20 + 12 unequal charges on the sphere S² with the Yukawa repulsion exp(−2r)/r

32 classical particles lie on the unit sphere in ℝ³: 20 of kind A with charge q = 1 and 12 of kind B with charge q = 3. A pair at chord distance r has the energy qq′ times exp(−2r)/r. Enclose the lowest total energy E₀.

Bounds are rounded outwards (lower ones down, upper ones up). Unless stated otherwise, gaps come from the printed bounds.

Write exp(−2r)/r as f(t), with t = x·y = 1 − r²/2. The zonal polynomials of S² are P₁ = t, P₂ = (3t² − 1)/2, P₃ = (5t³ − 3t)/2, P₄ = (35t⁴ − 30t² + 3)/8, … By the addition theorem, Σ_ij z_i z_j P_k(t_ij) ≥ 0 for any weights z.

First take z = q. Then any h = Σ c_k P_k ≤ f with c₁, c₂, … ≥ 0 gives E₀ ≥ [3136c₀ − 128h(1)]/2, as Σq = 56 and Σq² = 128. That is the Delsarte–Yudin problem for M = 49/2 ≈ 24.5 equal particles. If their low multipoles vanished, a particle's partners would have Σ t^j = M⟨t^j⟩ − 1, with the uniform average ⟨t^j⟩, that is −1, 7.1667, −1, 3.9, −1, 2.5, … The best h of degree m touches f at the nodes t of their Gauss or Radau rule, with weights w, and proves 64 Σ w f. The table skips some m, and uses the unrounded t and w.
m | t (w) | f(t) | lower bound
1 | −0.043 (23.5) | 0.03857 | 58.0
2 | −1 (5.84), 0.274 (17.66) | 0.009158, 0.07455 | 87.6
3 | −0.599 (11.62), 0.502 (11.88) | 0.01563, 0.1361 | 115.1
4 | −1 (2.56), −0.332 (11.83), 0.602 (9.11) | 0.009158, 0.02342, 0.1884 | 129.0
5 | −0.792 (6.29), −0.073 (10.17), 0.671 (7.04) | 0.01198, 0.03647, 0.2435 | 138.2
7 | −0.888 (3.45), −0.455 (6.83), 0.157 (7.67), 0.716 (5.55) | 0.01056, 0.01934, 0.05737, 0.2933 | 143.08

A single h touches f at the same t for all pairs, whatever their charges. Instead give pairs of the kinds a and b their own h_ab = c_ab + Σ G_k[a, b] P_k ≤ f. If the matrices G_k are positive semidefinite, each multipole term T_k = ½ Σ_ij q_i q_j G_k[a_i, a_j] P_k(t_ij) is nonnegative, and E is a constant plus Σ_pairs qq′(f − h_ab) + Σ T_k. A certificate of degree 4, checked in interval arithmetic, is
h_AA = 0.11275 + 0.2443 P₁ + 0.2234 P₂ + 0.1595 P₃ + 0.0768 P₄
h_AB = 0.11055 + 0.2209 P₁ + 0.1918 P₂ + 0.122 P₃ + 0.0497 P₄
h_BB = 0.10595 + 0.1998 P₁ + 0.1647 P₂ + 0.0942 P₃ + 0.0325 P₄
The G_k pass an exact positivity test, with determinants 1.4×10⁻⁵, 6.7×10⁻⁶, 0.00014, 2.6×10⁻⁵. The constant is qq′c_ab for each pair, less ½q² Σ_k G_k[a, a] for each particle:
E₀ ≥ 190 × 0.11275 + 720 × 0.11055 + 594 × 0.10595 − 10 × 0.704 − 54 × 0.4912 = 130.388.

Semidefinite programs give the best certificates. The middle columns are the dual optimum's nearest shell with at least 0.05 partners, as t (partners), and are uncertified.
degree | A around A | A around B | B around B | lower bound | seconds
1 | 0.004 (19) | −0.032 (20) | −0.069 (11) | 58.0 | 0.05
2 | 0.337 (15.04) | 0.288 (14.54) | 0.236 (8.47) | 87.9 | 0.07
4 | 0.687 (9.08) | 0.619 (6.46) | 0.545 (4.94) | 130.4 | 0.1
7 | 0.838 (4.35) | 0.741 (3.85) | 0.627 (3.53) | 147.69 | 0.2
10 | 0.859 (1.98) | 0.761 (5.17) | 0.626 (2.17) | 149.262 | 0.3
16 | 0.856 (1.64) | 0.766 (5.37) | 0.646 (1.53) | 149.559 | 0.6
24 | 0.856 (1.64) | 0.766 (5.37) | 0.645 (1.54) | 149.561 | 1.0

The best of 800 numerical descents (point group C1) has its nearest pairs in these ranges (up to four in a row).
pairs | t (partners) | energy of all such pairs
A around A | 0.88 to 0.79 (2.6), 0.64 to 0.38 (3.4), 0.29 to −0.99 (13) | 25.512
A around B | 0.8 to 0.72 (4.17), 0.54 to 0.24 (3.5), 0.17 to −0.98 (12.33) | 78.957
B around B | 0.68 to 0.64 (2.33), 0.38 to 0.08 (2.83), 0.02 (0.17), −0.13 to −0.16 (1) | 45.420
So 149.561 ≤ E₀ ≤ 149.889. Relative to the upper bound, the gap is 4.5% with a single h of degree 7, and with matrices 61% at degree 1, 41% at 2, 13% at 4, 1.5% at 7, 0.42% at 10, 0.22% at 16 and 0.22% at 24.

From unrounded values, the last gap comes from f − h on AB pairs (20%), f − h on AA pairs (16%), T₂ (9%), T₁ (7%) and other terms, each no larger (48% in all). In the degree-24 certificate, the top eigenvectors of G₁, G₂, …, times the charges, weight a B 2.52, 2.32, 2.06, 1.75, 1.39, 0.98, 0.53, 0.01 times as much as an A, against the charge ratio 3.